Density-matrix bounds for HNN as the N1–N2 bond stretches, (5e, 5o)

The model geometry is Cs, with these bond lengths in Å: N1–N2 1.17; N2–H 1.06. Angle: H–N2–N1 118°. From there N1–N2 is set to r = 1.17, 1.4, 1.7, 2, 2.3 and 2.9 Å, the pieces moving rigidly. At each point H is the Coulomb Hamiltonian of 5 electrons in the 5 natural orbitals of a ²A′ CASSCF/STO-3G solution, with 5 inner orbitals (5 a′) kept full. This finite model is defined by its integrals in double precision, and its lower bounds say nothing about the continuum.

Orbitals at 1.17 Å (Cs labels; main atomic weights):
1 (a′): σ(N1–N2); N2 2p 49%, N1 2p 48%
2 (a″): π(N1–N2); N2 2p 54%, N1 2p 46%
3 (a′): in-plane π*(N1–N2); N1 2p 79%, N2 2p 11%
4 (a″): π*(N1–N2); N1 2p 54%, N2 2p 46%
5 (a′): σ*(N1–N2); N1 2p 35%, N2 2p 28%, N2 2s 20%

E(r) is H's lowest doublet eigenvalue, in millihartree (mEh) from −107.981 hartree. The correlation energy will mean its depth below Φ, the high-spin determinant of these orbitals with most weight in that state. How do the lower bounds hold up along this path, and what do they prove about its shape?

Energy bounds are rounded outwards (lower ones down, upper ones up). The gaps and percentages that follow come from the printed numbers, and are rounded up where marked ≤.

⟨H⟩ is linear in the one- and two-electron density matrices (the moments), so its minimum under conditions that every state obeys is a lower bound, here certified in interval arithmetic. The minimizing moments are called the optimum. With annihilators a, occupations n = a†a and their total N, ⟨B†B⟩ ≥ 0 for any linear combination B of monomials aa (D), a†a† (Q) or a†a (G). For aaa (T1) or a†aa (T2), the three-electron terms cancel in ⟨B†B + BB†⟩ ≥ 0. With S_z = S = 1/2, the sum rules are ⟨X(N↑ − 3)⟩ = ⟨X(N↓ − 2)⟩ = ⟨XS₊⟩ = 0 for X = 1 or a†a.

Full CI gives the trial state Ψ (²A′), which is numerically exact, so the gaps below are the lower bounds' own slack.
r | natural occupations | weight of Φ | correlation energy | E ≤
1.17 Å | 1.98 1.91 1.00 0.09 0.02 | 0.94 | 76.8 | −76.498
1.4 Å | 1.96 1.78 1.00 0.22 0.04 | 0.86 | 131 | −94.337
1.7 Å | 1.86 1.48 1.00 0.52 0.14 | 0.63 | 228 | −38.061
2 Å | 1.58 1.19 1.00 0.81 0.42 | 0.36 | 353 | −3.403
2.3 Å | 1.30 1.07 1.00 0.93 0.70 | 0.22 | 472 | 2.468
2.9 Å | 1.08 1.01 1.00 0.99 0.92 | 0.14 | 618 | 2.765
At 2 Å, 2.3 Å and 2.9 Å, Φ is a poor reference. It may lie well above the Hartree–Fock determinant, which would make the relative gaps there look smaller.

Lower bounds, with each gap as a share of the correlation energy:
r | DQ | DQG | DQG+T1 | DQG+T1+T2
1.17 Å | −229.6 (199%) | −78.78 (3.0%) | −77.397 (1.2%) | −76.525 (0.035%)
1.4 Å | −371 (211%) | −100.07 (4.4%) | −96.44 (1.6%) | −94.676 (0.26%)
1.7 Å | −531 (216%) | −47.80 (4.3%) | −40.67 (1.1%) | −38.721 (0.29%)
2 Å | −676 (191%) | −10.27 (1.9%) | −4.320 (0.26%) | −3.694 (0.082%)
2.3 Å | −772 (164%) | −0.83 (0.70%) | 2.360 (0.023%) | 2.433 (0.0074%)
2.9 Å | −875 (142%) | 2.486 (0.045%) | 2.762 (0.00049%) | 2.764 (≤ 0.00017%)
mean seconds | 0.03 | 0.06 | 0.1 | 0.4

Next is the DQG optimum, uncertified. An eigenvalue is the least value of a condition's mean square over B with coefficients of norm 1 (– if above −10⁻⁵).
r | DQG gap | largest difference from Ψ's occupations | T1 eigenvalue | T2 eigenvalue | gap closed by T1
1.17 Å | 2.282 | 0.0061 | −0.0021 | −0.0037 | 61%
1.4 Å | 5.733 | 0.015 | −0.0074 | −0.014 | 63%
1.7 Å | 9.739 | 0.048 | −0.019 | −0.030 | 73%
2 Å | 6.867 | 0.018 | −0.034 | −0.052 | 87%
2.3 Å | 3.298 | 0.045 | −0.048 | −0.077 | 97%
2.9 Å | 0.279 | 0.015 | −0.059 | −0.11 | 99%

At 1.17 Å, Ψ has the leading weights |22100⟩ 0.944, |20120⟩ 0.037, |11111⟩ 0.010 (digits are occupations of that point's natural orbitals, in order). The DQG optimum violates T2, for example on orbitals 1 [σ(N1–N2)], 3 [in-plane π*(N1–N2)], 4 [π*(N1–N2)] and 5 [σ*(N1–N2)]. Take B₁ = a†₄↑a₃↓a₁↓ and B₂ = a†₄↑a₅↓a₁↓ (braces are anticommutators).
rounded mean of | Ψ | DQG
{B₁†, B₁} = n₁↓n₃↓(1−n₄↑) + (1−n₁↓)(1−n₃↓)n₄↑ = n₄↑ + n₁↓n₃↓ − n₁↓n₄↑ − n₃↓n₄↑ | 0.0038 | 0.0039
{B₂†, B₂} = n₁↓(1−n₄↑)n₅↓ + (1−n₁↓)n₄↑(1−n₅↓) | 0.0012 | 0.0007
{B₁†, B₂} = [n₁↓(1−n₄↑) − (1−n₁↓)n₄↑]a†₃↓a₅↓ = (n₁↓ − n₄↑)a†₃↓a₅↓ | −0.0018 | −0.0026
In the last column the cross term's size exceeds the Cauchy–Schwarz limit √(0.0039×0.0007) = 0.0017. For B = B₁ + 2B₂, ⟨B†B + BB†⟩ = 0.0039 + 4×0.0007 − 4×0.0026 = −0.0037, against 0.0014 in Ψ. Alone, this 2×2 block gives E ≥ −78.75, closing 1.3% of the gap.

That optimum also violates T1, for example on orbitals 1 [σ(N1–N2)], 2 [π(N1–N2)] and 5 [σ*(N1–N2)]. Take B₁ = a₅↑a₂↑a₁↓ and B₂ = a₅↑a₂↓a₁↑.
rounded mean of | Ψ | DQG
{B₁†, B₁} = n₁↓n₂↑n₅↑ + (1−n₁↓)(1−n₂↑)(1−n₅↑) = 1 − n₁↓ − n₂↑ − n₅↑ + n₁↓n₂↑ + n₁↓n₅↑ + n₂↑n₅↑ | 0.0074 | 0.0078
{B₂†, B₂} = n₁↑n₂↓n₅↑ + (1−n₁↑)(1−n₂↓)(1−n₅↑) | 0.0010 | −0.0001
{B₁†, B₂} = [n₅↑ + (1−n₅↑)]a†₁↓a†₂↑a₂↓a₁↑ = a†₁↓a†₂↑a₂↓a₁↑ | −0.0022 | −0.0023
The last column's −0.0001 for B₂ is already impossible, and the cross term makes it worse. For B = B₁ + 3B₂, ⟨B†B + BB†⟩ = 0.0078 − 9×0.0001 − 6×0.0023 = −0.0069, against 0.0032 in Ψ. Alone, this 2×2 block gives E ≥ −78.76, closing 0.9% of the gap.

At 1.7 Å, where the DQG gap is largest in mEh, Ψ has the leading weights |22100⟩ 0.627, |20120⟩ 0.163, |21110⟩ 0.113. The DQG optimum violates T2, for example on orbitals 1 [σ(N1–N2)], 2 [π(N1–N2)], 4 [π*(N1–N2)] and 5 [σ*(N1–N2)]. Take B₁ = a†₅↓a₄↓a₄↑, B₂ = a†₁↓a₄↑a₂↓ and B₃ = a†₁↓a₄↓a₂↑.
rounded mean of | Ψ | DQG
{B₁†, B₁} = n₄↑n₄↓(1−n₅↓) + (1−n₄↑)(1−n₄↓)n₅↓ = n₅↓ + n₄↑n₄↓ − n₄↑n₅↓ − n₄↓n₅↓ | 0.194 | 0.189
{B₂†, B₂} = (1−n₁↓)n₂↓n₄↑ + n₁↓(1−n₂↓)(1−n₄↑) | 0.039 | 0.043
{B₃†, B₃} = (1−n₁↓)n₂↑n₄↓ + n₁↓(1−n₂↑)(1−n₄↓) | 0.021 | 0.018
{B₁†, B₂} = −[n₄↑ + (1−n₄↑)]a†₁↓a†₄↓a₅↓a₂↓ = −a†₁↓a†₄↓a₅↓a₂↓ | 0.060 | 0.076
{B₁†, B₃} = [n₄↓ + (1−n₄↓)]a†₁↓a†₄↑a₅↓a₂↑ = a†₁↓a†₄↑a₅↓a₂↑ | 0.002 | −0.024
{B₂†, B₃} = [(1−n₁↓) + n₁↓]a†₂↓a†₄↑a₄↓a₂↑ = a†₂↓a†₄↑a₄↓a₂↑ | 0.018 | 0.017
For B = B₁ − 2B₂ + 2B₃, the last column gives ⟨B†B + BB†⟩ = 0.189 + 4×0.043 + 4×0.018 − 4×0.076 − 4×0.024 − 8×0.017 = −0.103, against 0.058 in Ψ. Alone, this 3×3 block gives E ≥ −47.36, closing 4.5% of the gap.

That optimum also violates T1, for example on orbitals 1 [σ(N1–N2)], 2 [π(N1–N2)], 4 [π*(N1–N2)] and 5 [σ*(N1–N2)]. Take B₁ = a₅↓a₄↓a₁↑ and B₂ = a₄↓a₄↑a₂↓.
rounded mean of | Ψ | DQG
{B₁†, B₁} = n₁↑n₄↓n₅↓ + (1−n₁↑)(1−n₄↓)(1−n₅↓) = 1 − n₁↑ − n₄↓ − n₅↓ + n₁↑n₄↓ + n₁↑n₅↓ + n₄↓n₅↓ | 0.003 | 0.004
{B₂†, B₂} = n₂↓n₄↑n₄↓ + (1−n₂↓)(1−n₄↑)(1−n₄↓) | 0.001 | −0.001
{B₁†, B₂} = −[n₄↓ + (1−n₄↓)]a†₁↑a†₅↓a₄↑a₂↓ = −a†₁↑a†₅↓a₄↑a₂↓ | 0.000 | −0.008
The last column's −0.001 for B₂ is already impossible, and the cross term makes it worse. For B = B₁ + B₂, ⟨B†B + BB†⟩ = 0.004 − 0.001 − 2×0.008 = −0.013, against 0.004 in Ψ. Alone, this 2×2 block gives E ≥ −47.58, closing 2.3% of the gap.

At 2.9 Å, Ψ has the leading weights |11111⟩ 0.164, |22100⟩ 0.144, |20120⟩ 0.138. The DQG optimum violates T1, for example on orbitals 1 [σ(N1–N2)], 2 [π(N1–N2)], 4 [π*(N1–N2)] and 5 [σ*(N1–N2)]. Take B₁ = a₂↑a₁↓a₁↑, B₂ = a₅↑a₄↓a₁↑ and B₃ = a₅↑a₄↑a₁↓.
rounded mean of | Ψ | DQG
{B₁†, B₁} = n₁↑n₁↓n₂↑ + (1−n₁↑)(1−n₁↓)(1−n₂↑) = 1 − n₁↑ − n₁↓ − n₂↑ + n₁↑n₁↓ + n₁↑n₂↑ + n₁↓n₂↑ | 0.344 | 0.424
{B₂†, B₂} = n₁↑n₄↓n₅↑ + (1−n₁↑)(1−n₄↓)(1−n₅↑) | 0.163 | 0.072
{B₃†, B₃} = n₁↓n₄↑n₅↑ + (1−n₁↓)(1−n₄↑)(1−n₅↑) | 0.054 | 0.028
{B₁†, B₂} = [n₁↑ + (1−n₁↑)]a†₁↓a†₂↑a₅↑a₄↓ = a†₁↓a†₂↑a₅↑a₄↓ | −0.224 | −0.152
{B₁†, B₃} = −[n₁↓ + (1−n₁↓)]a†₁↑a†₂↑a₅↑a₄↑ = −a†₁↑a†₂↑a₅↑a₄↑ | 0.110 | 0.122
{B₂†, B₃} = [n₅↑ + (1−n₅↑)]a†₁↑a†₄↓a₄↑a₁↓ = a†₁↑a†₄↓a₄↑a₁↓ | −0.054 | −0.013
For B = B₁ + B₂ − 2B₃, the last column gives ⟨B†B + BB†⟩ = 0.424 + 0.072 + 4×0.028 − 2×0.152 − 4×0.122 + 4×0.013 = −0.132, against 0.051 in Ψ. Alone, this 3×3 block, the better of two tried, gives E ≥ 2.539, closing 19% of the gap.

One point's lower bound and another's upper bound enclose E(2.9 Å) − E(1.4 Å), which the trial energies put at 97.102.
conditions | at least | at most | width over that
DQG | 2.486 − (−94.337) = 96.823 | 2.765 − (−100.07) = 102.835 | 6.2%
DQG+T1 | 2.762 − (−94.337) = 97.099 | 2.765 − (−96.44) = 99.205 | 2.2%
DQG+T1+T2 | 2.764 − (−94.337) = 97.101 | 2.765 − (−94.676) = 97.441 | 0.35%
DQG proves that 1.4 Å is the lowest of these points in this orbital space, whereas DQ cannot rule out 1.17 Å, 1.7 Å, 2 Å, 2.3 Å or 2.9 Å. That order need not hold for the real molecule.